A renormalized lower bound for the XXZ chain in a longitudinal field

Each site n ∈ ℤ has a spin ½, with Pauli matrices Xₙ, Yₙ, Zₙ, and

H = Σₙ [XₙXₙ₊₁ + YₙYₙ₊₁ + 0.5 ZₙZₙ₊₁ − Zₙ].

Bound the ground-state energy per site, e, by consistent marginals that a matrix-product tensor compresses.

Bounds are rounded outwards (lower ones down, upper ones up). Gaps come from the printed numbers.

Turning every second spin by π about z makes the summand −XₙXₙ₊₁ − YₙYₙ₊₁ + 0.5 ZₙZₙ₊₁ − Zₙ, and all below is in that frame. Take the matrix-product state with A(↑) = [[4, 2], [−2, 1]] and A(↓) = [[−3, 2], [−2, 0]]. On the entries 11, 12, 22 of a symmetric M, its transfer map M → ΣAMAᵀ is [[25, 4, 8], [−2, −4, 2], [8, −4, 1]], with leading eigenvalue 27.31. Contracting with the left and right fixed points [[0.763, 0.034], [0.034, 0.237]] and [[0.763, −0.034], [−0.034, 0.237]] (shown rounded) gives ⟨XₙXₙ₊₁⟩ = 0.6573, ⟨YₙYₙ₊₁⟩ = 0.5342, ⟨ZₙZₙ₊₁⟩ = −0.4098 and ⟨Zₙ⟩ = 0.1583, so e ≤ −1.5547. Bond dimension χ = 48 gives e ≤ −1.5934. The best product state found has −1.1667, which puts the correlation energy at about 0.4267. Gaps to −1.5934, in brackets below, are fractions of that.

Minimizing the energy over density matrices of a window whose left and right marginals agree gives e ≥ −2.50001 on 2 sites (212%), −1.835 on 3 (57%), −1.71001 on 4 (27%), −1.70001 on 5 (25%), −1.646 on 6 (12%), −1.643 on 7 (12%) and −1.627 on 8 (7.9%), the last in 19 s.

Beyond six sites, keep only ω = (1⊗W⊗1)ρ(1⊗W⊗1)ᵀ, of side 4χ², where W sends the inner spins to the product of their matrices: ↑↑ → [[12, 10], [−10, −3]], ↑↓ → [[−16, 8], [4, −4]], ↓↑ → [[−16, −4], [−8, −4]], ↓↓ → [[5, −6], [6, −4]], and so on. If R and L multiply in one more spin's matrix on the right and on the left, the next length's ω′ ⪰ 0 has tr_right ω′ = (1⊗R)ω(1⊗R)ᵀ and tr_left ω′ = (L⊗1)ω(L⊗1)ᵀ. The state is also averaged over the rotation by π about z, which the six-site ρ must respect. The true state meets all these conditions whatever the tensor, so each entry below is a lower bound on e. A column ends when it stalls, closes the gap or reaches a preset length.

sites | side of ρ | the tensor above | a χ = 3 tensor with energy −1.579 | a χ = 4 tensor with energy −1.5886
8 | 256 | −1.628 (8.1%), 0.2 s | −1.627 (7.9%), 0.5 s | −1.627 (7.9%), 4 s
12 | 4096 | −1.618 (5.8%), 0.3 s | −1.612 (4.4%), 1 s | −1.611 (4.1%), 14 s
16 | 65536 | −1.617 (5.5%), 0.4 s | −1.605 (2.7%), 2 s | −1.6025 (2.1%), 20 s
24 | 2²⁴ | −1.616 (5.3%), 0.6 s | −1.6022 (2.1%), 4 s | −1.5986 (1.2%), 42 s
32 | 2³² | not run | −1.6018 (2.0%), 5 s | not run

Compression leaves a gap of 0.0052 at best in this table, 6.5 times smaller than the 0.0336 of eight full sites. A random χ = 2 tensor gives −1.627 (7.9%) on 12 sites. Altogether −1.5986 ≤ e ≤ −1.5934. The lower bound comes from the table's entry for 24 sites and χ = 4, and the upper from the state with χ = 48, by separate certificates that are not printed.

uncertified mean, in the turned frame | optimum on 24 sites, χ = 4 | a trial state of large χ
XₙXₙ₊₁ | 0.6028 | 0.6000
YₙYₙ₊₁ | 0.6017 | 0.5992
ZₙZₙ₊₁ | −0.4125 | −0.4087
Zₙ | 0.1879 | 0.1899